The best shape of cluster for the Hubbard model on the checkerboard lattice at n = 3/8

Spin-½ electrons move on an infinite two-dimensional lattice with sites A and B in each cell. Each cell's bonds, with the far end's cell offset in brackets, are of two types:
  α (sides): A–B, A–B(1,0), B–A(0,1), A–B(1,−1), with t = 1
  β (diagonals): A–A(1,0), B–B(0,1), with t = 0.25
Each site has six bonds.

  H = −Σ_bonds t T_ij + Σ_sites U d_i,

with T_ij = Σ_σ (c†_iσ c_jσ + h.c.), n_i = n_i↑ + n_i↓ and d_i = n_i↑ n_i↓. Here U = 5. There are n = 3/8 electrons per site, or 3/4 per cell, and e is the ground-state energy per site.

Which of these clusters of four sites gives the highest lower bound on e? Sites are named by position, so B10 is site B of cell (1,0).
  (a) A00 B00 B01 B02
  (b) A00 B00 B01 A10
  (c) A00 B00 B01 A02
  (d) A00 B00 A01 A10
  (e) A02 B10 B11 B12
  (f) A02 B10 B11 A12
  (g) A00 B00 A01 B01
  (h) A01 B01 B10 B11
  (i) A01 B10 A11 B11

Bounds are rounded outwards (lower ones down, upper ones up), and a tiny safety margin can shift even round values. Gaps come from the printed numbers.

Averaging a ground state over the lattice's symmetries keeps its energy and gives equivalent terms equal means. All sites are equivalent. So if a cluster operator h has the same total coefficient, for each type of term, as one cell of H − μ Σ n_i, then 2e − 0.75μ = ⟨h⟩, which is at least the lowest level λ of h over all sectors of particle number and Sᶻ. Each bound has its own best μ, and a cluster's means refer to a mixture of the lowest states of h with the right density. A cell has four α bonds and two β bonds, so with the sites numbered as listed, equal weights are:
cluster | bonds | shape | weight of a bond (α, β) | of a site
(a) | α 12, β 23 34 | path | 4, 1 | 1/2
(b) | α 12, β 14 23 | path | 4, 1 | 1/2
(c) | α 12 34, β 23 | path | 2, 2 | 1/2
(d) | α 12 23, β 14 | path | 2, 2 | 1/2
(e) | α 13 14, β 23 34 | triangle, one dangling site | 2, 1 | 1/2
(f) | α 13 34, β 14 23 | triangle, one dangling site | 2, 1 | 1/2
(g) | α 12 23 34, β 24 | triangle, one dangling site | 4/3, 2 | 1/2
(h) | α 12 13 14, β 34 | triangle, one dangling site | 4/3, 2 | 1/2
(i) | α 12 14 23 34, β 13 24 | complete graph | 1, 1 | 1/2

Upper bounds come from trial states. Uncorrelated sites, filled at random so as to minimize just the on-site terms, have energy 0. A Hartree–Fock state with no appreciable local spins and about equal densities on all sites gives e ≤ −1.0229. Separate strips holding 7/9 of the bonds, in matrix-product states of bond dimension 50, give e ≤ −0.9502. A gap is the distance from a lower bound to −1.0229, relative to the energy 1.0229 gained over the uncorrelated sites.

Each bound is at its best μ. N lists the particle numbers in one optimal mixture, with uncertified probabilities.
cluster | equal weights | optimized weights | gap | N | seconds
(a) | −2.7193 | −1.6425 | 61% | 1 (0.50), 2 (0.50) | 0.1
(b) | −2.7265 | −1.6297 | 59% | 1 (0.50), 2 (0.50) | <0.1
(c) | −1.6204 | −1.6125 | 58% | 1 (0.50), 2 (0.50) | <0.1
(d) | −1.9509 | −1.5890 | 55% | 1 (0.50), 2 (0.50) | 0.1
(e) | −2.0336 | −1.5851 | 55% | 1 (0.50), 2 (0.50) | 0.1
(f) | −2.0368 | −1.5785 | 54% | 1 (0.50), 2 (0.50) | 0.1
(g) | −1.6663 | −1.5764 | 54% | 1 (0.50), 2 (0.50) | 0.1
(h) | −1.7201 | −1.5740 | 54% | 1 (0.50), 2 (0.50) | <0.1
(i) | −1.5725 | −1.5725 | 54% | 1 (0.50), 2 (0.50) | <0.1

Cluster (i) is best either way. Here a cluster with more bonds always gives the better optimized bound. Reweighting helps (b) most, by 1.0968.

The weights of (a), at μ = −4.05, round to
  h = −4 T_12 − 0.33 T_23 − 0.17 T_34 + 1.52 d_1 + 3.87 d_2 + 3.62 d_3 + 0.99 d_4 + 3.79 n_1 + 4.03 n_2 + 0.19 n_3 + 0.09 n_4.
With 0, 1, 2, … electrons the lowest levels are about 0.00, −0.246, −0.249, 0.03, 1.07, 2.29, 6.11, 15.38, 26.20. The proved minimum gives e ≥ [−0.2492 − 4.05 × 0.75]/2 ≥ −1.6434. A separate certificate, not shown, has less rounded coefficients, and its own minimum over all particle numbers gives −1.6425.

The weights of (h), at μ = −3.57, round to
  h = −1.43 T_12 − 2.57(T_13 + T_14)/2 − 0.5 T_34 + 4.65 d_1 + 1.42 d_2 + 3.93(d_3 + d_4)/2 + 3.25 n_1 + 1.11 n_2 + 2.78(n_3 + n_4)/2.
The levels are about 0.00, −0.471, −0.470, 0.90, 2.96, 5.84, 9.55, 15.50, 24.28. The proved minimum gives e ≥ [−0.4707 − 3.57 × 0.75]/2 = −1.5741. A separate certificate with less rounded coefficients gives −1.5740.

For (i) the weights, at μ = −3.58, round to
  h = −4(T_12 + T_14 + T_23 + T_34)/4 − 0.5(T_13 + T_24)/2 + 10(d_1 + d_2 + d_3 + d_4)/4 + 7.16(n_1 + n_2 + n_3 + n_4)/4.
The levels are about 0.00, −0.460, −0.460, 2.07, 4.55, 8.60, 12.64, 18.28, 24.32. The proved minimum gives e ≥ [−0.4601 − 3.58 × 0.75]/2 ≥ −1.5726. A separate certificate with less rounded coefficients gives −1.5725.

The gap 0.5496 of (i) splits among the terms of H by the difference of their uncertified means:
term | coefficient per site | mean in the bound | in the best trial state | part of the gap
T_ij on α bonds | −2 | 0.7363 | 0.5487 | 0.375
T_ij on β bonds | −0.25 | 0.7299 | 0.4054 | 0.081
d_i | 5 | 0.0165 | 0.0352 | 0.094

Two shapes can share H, each adding its own λ. Pairing (i) with (a), (b), (c), (d), (e), (f), (g) or (h) gains nothing at this precision.

Result: −1.5725 ≤ e ≤ −1.0229, a gap of 54%. The lower bound comes from the separate certificate for cluster (i).

With U tripled, the optimized bounds become (a) −1.6350, (b) −1.6172, (c) −1.5880, (d) −1.5254, (e) −1.5162, (f) −1.4940, (g) −1.4862, (h) −1.4769 and (i) −1.4715, so the lead is unchanged.